Choosing moments to bound the energy of a seven-site cluster with 13 bonds in the Hubbard model

The seven sites have one orbital each, and the 13 bonds are 1–2–…–7, 1–7, 2–7, 3–5, 3–6, 4–6, 4–7 and 5–7. The Hamiltonian is H = −t Σ hᵢⱼ + U Σ nᵢ↑nᵢ↓, where hᵢⱼ = Σσ (c†ᵢσ cⱼσ + h.c.) hops along a bond. Here t = 1 and U = 4, so energies are in units of t.

E₀ is the lowest energy of this finite lattice model with five electrons. Which of 10 families of constraints raise a lower bound on it most cheaply?

Bounds are rounded outwards (lower ones down, upper ones up), and in the table of candidates, shares between 1.5% and 2% are rounded down. Unless stated otherwise, gaps and percentages come from the printed numbers.

The one-electron levels are −3.933, −1.387, −0.137, 1 (twice), 1.175 and 2.282, so five free electrons leave an open shell, with one in the orbital at −0.137, at a total of −10.78. With the interaction, the best determinant found gives E₀ ≤ −7.62786, and a Lanczos vector of spin 1/2 over 735 determinants gives E₀ ≤ −8.34429. Their difference, 0.71643, serves as the correlation energy.

A ground state chosen with total Sᶻ = ½ makes the matrix ⟨A†B⟩ positive semidefinite for A, B in any list of operators, and has ⟨A†(Σnᵢ − 5)⟩ = ⟨A†(Sᶻ − ½)⟩ = 0, so the least ⟨H⟩ under these conditions is a lower bound. The first list has 1, cᵢσ, nᵢ, nᵢ↑nᵢ↓, cᵢ↑cᵢ↓, the spins Sᵢ and their adjoints. Operators that lead to an impossible sector are set to annihilate the state. Averaging over the six permutations of the sites that preserve H leaves 155 unknown moments, and the bound is −10.77725, which up to rounding is no better than dropping the interaction. No state has the optimal moments found. They make site 2 empty, single and double with probabilities p₀ = 0.036, p₁ = 0.964 and p₂ = 0.000, for which Cauchy–Schwarz limits √(⟨h₁₂⟩² + ⟨h₂₃⟩² + ⟨h₂₇⟩²) to √(8p₁)(√p₀ + √p₂) = 0.53, yet they have √(1.417² + 0.720² + 0.685²) = 1.73.

At site 2 the equations of motion are
  [c₂↑, H] = −c₁↑ − c₃↑ − c₇↑ + 4n₂↓c₂↑,
  [n₂↓c₂↑, H] = 4n₂↓c₂↑ − (n₂↓c₁↑ − S⁻₂c₁↓ + c†₁↓c₂↑c₂↓) − (n₂↓c₃↑ − S⁻₂c₃↓ + c†₃↓c₂↑c₂↓) − (n₂↓c₇↑ − S⁻₂c₇↓ + c†₇↓c₂↑c₂↓).
They suggest some of these 10 candidates, each taken together with adjoints, spin-rotated images and i ↔ j:
- Hubbard operators: nᵢ↓cᵢ↑ on the 7 sites
- bond hops: c†ᵢσ cⱼσ′ on the 13 bonds
- bond pairs: cᵢσ cⱼσ′ on the 13 bonds
- spin-dressed electrons: Sᶻᵢcⱼ↑ + S⁻ᵢcⱼ↓ on the 13 bonds
- pair-dressed holes: c†ⱼ↓cᵢ↑cᵢ↓ on the 13 bonds
- assisted hops: Σσ (nᵢ,−σ − ½)c†ᵢσ cⱼσ on the 13 bonds
- distant pair dressings: c†ₖ↓cᵢ↑cᵢ↓ on the 8 pairs i, k two bonds apart
- distant hops: c†ᵢσ cₖσ′ on the 8 pairs i, k two bonds apart
- three-site density matrices: ρ ⪰ 0 on the 22 connected triples
- stationarity conditions: ⟨[H, A†B]⟩ = 0, true of any eigenstate, for A and B of the form cᵢ↑ or nᵢ↓cᵢ↑

Each round tries every candidate left. The table gives the share of the remaining gap that it closes, and in brackets the moments that it adds. Of those that close at least 2% and a third of the round's largest share, the best per added moment is kept. A row ends when its family is kept. We stop after six rounds. Figures for sets whose bounds aren't printed use unrounded values.

candidate | round 1 | round 2 | round 3 | round 4 | round 5 | round 6
Hubbard operators | 83% (64)
bond hops | 77% (384) | 33% (358) | 11% (267) | 19% (214) | 10% (178) | 9% (118)
bond pairs | 47% (206) | 3% (180) | 0.1% (141) | 23% (76)
spin-dressed electrons | 0% (317) | 73% (354)
pair-dressed holes | 53% (255) | 25% (319) | 34% (486)
assisted hops | 55% (377) | 11% (333) | 8% (307) | 9% (242) | 2% (242) | 1.8% (104)
distant pair dressings | 3% (126) | 16% (166) | 10% (319) | 29% (401) | 26% (393) | 33% (321)
distant hops | 1.5% (208) | 0% (192) | 4% (146) | 11% (134) | 4% (94) | 0.1% (94)
three-site density matrices | 75% (1453) | 66% (1389) | 60% (1147) | 68% (920) | 61% (906)
stationarity conditions | 0% (82) | 4% (61) | 3% (61) | 7% (36) | 7% (36) | 11% (22)

round | added | moments | largest block | seconds for the kept set | E₀ ≥ | gap/correlation energy
1 | Hubbard operators | 219 | 17 | 0.08 | −8.74751 | 56%
2 | spin-dressed electrons | 573 | 31 | 0.5 | −8.45517 | 15%
3 | pair-dressed holes | 1059 | 50 | 1.2 | −8.41785 | 10%
4 | bond pairs | 1135 | 50 | 1.6 | −8.40111 | 7.9%
5 | three-site density matrices | 2041 | 50 | 6.1 | −8.36623 | 3.1%
6 | stationarity conditions | 2063 | 50 | 8.1 | −8.36381 | 2.7%

The spin-dressed electrons work together with the Hubbard operators: they raise the bound by under 0.001 in round 1, but by 0.29234 in round 2. Once the Hubbard operators are in, the gain from bond hops falls from 1.869 to 0.133. Leaving one family out of the final set multiplies its gap by 4.3 (Hubbard operators), 2.7 (spin-dressed electrons), 1.77 (pair-dressed holes), 1.09 (bond pairs), 2.7 (three-site density matrices) and 1.12 (stationarity conditions).

Here are some uncertified moments of the optima found, beside the symmetry-averaged trial state's. Spin correlations are left out where the energy needn't fix them yet.

moment | round 1 | round 2 | round 6 | trial state
⟨n₁⟩ | 0.834 | 0.856 | 0.852 | 0.852
⟨n₂⟩ | 0.863 | 0.860 | 0.858 | 0.856
⟨n₃⟩ | 0.816 | 0.857 | 0.860 | 0.864
⟨n₄⟩ | 0.575 | 0.545 | 0.548 | 0.548
⟨n₇⟩ | 0.761 | 0.792 | 0.785 | 0.786
⟨n₁↑n₁↓⟩ | 0.048 | 0.068 | 0.071 | 0.073
⟨n₂↑n₂↓⟩ | 0.051 | 0.073 | 0.079 | 0.080
⟨n₃↑n₃↓⟩ | 0.038 | 0.051 | 0.053 | 0.054
⟨n₄↑n₄↓⟩ | 0.032 | 0.035 | 0.037 | 0.037
⟨n₇↑n₇↓⟩ | 0.053 | 0.073 | 0.078 | 0.079
⟨h₁₂⟩ | 1.089 | 1.206 | 1.246 | 1.265
⟨h₁₇⟩ | 1.042 | 1.047 | 1.033 | 1.025
⟨h₂₃⟩ | 0.725 | 0.632 | 0.597 | 0.590
⟨h₂₇⟩ | 0.639 | 0.695 | 0.704 | 0.708
⟨h₃₄⟩ | 0.588 | 0.535 | 0.523 | 0.517
⟨S₁·S₂⟩ | – | −0.328 | −0.342 | −0.348
⟨S₁·S₇⟩ | – | −0.224 | −0.212 | −0.203
⟨S₂·S₃⟩ | – | −0.010 | 0.0002 | 0.004
⟨S₂·S₇⟩ | – | −0.041 | −0.026 | −0.027

The mean occupations per one-electron orbital, each rounded on its own, are:

level | round 1 | round 2 | round 6 | trial state
−3.933 | 1.970 | 1.933 | 1.931 | 1.928
−1.387 | 1.713 | 1.815 | 1.826 | 1.837
−0.137 | 0.987 | 1.001 | 0.986 | 0.984
1.000 | 0.091 | 0.032 | 0.032 | 0.027
1.175 | 0.140 | 0.149 | 0.150 | 0.149
2.282 | 0.009 | 0.037 | 0.043 | 0.047

With the multipliers checked in interval arithmetic, the families kept give −8.36381 ≤ E₀ ≤ −8.34429. For other values of U, here is the bracket with the first list and Hubbard operators, and the share of it that one more family closes.

U | −8 | −2 | 1 | 2 | 8 | 16
E₀ ≤ | −21.602 | −12.787 | −9.983 | −9.324 | −7.232 | −6.320
E₀ ≥ | −22.957 | −13.023 | −10.032 | −9.483 | −7.956 | −7.222
bond hops | 10% | 41% | 39% | 36% | 30% | 25%
bond pairs | 0% | 0% | 0% | 0% | 8% | 6%
spin-dressed electrons | 16% | 36% | 66% | 69% | 74% | 74%
pair-dressed holes | 30% | 48% | 42% | 35% | 17% | 12%
assisted hops | 7% | 0% | 0.2% | 3% | 16% | 22%
distant pair dressings | 17% | 31% | 23% | 20% | 14% | 11%
distant hops | 0.3% | 0% | 0% | 0% | 0% | 0%
three-site density matrices | 58% | 69% | 67% | 66% | 67% | 69%
stationarity conditions | 2% | 2% | 4% | 4% | 3% | 2%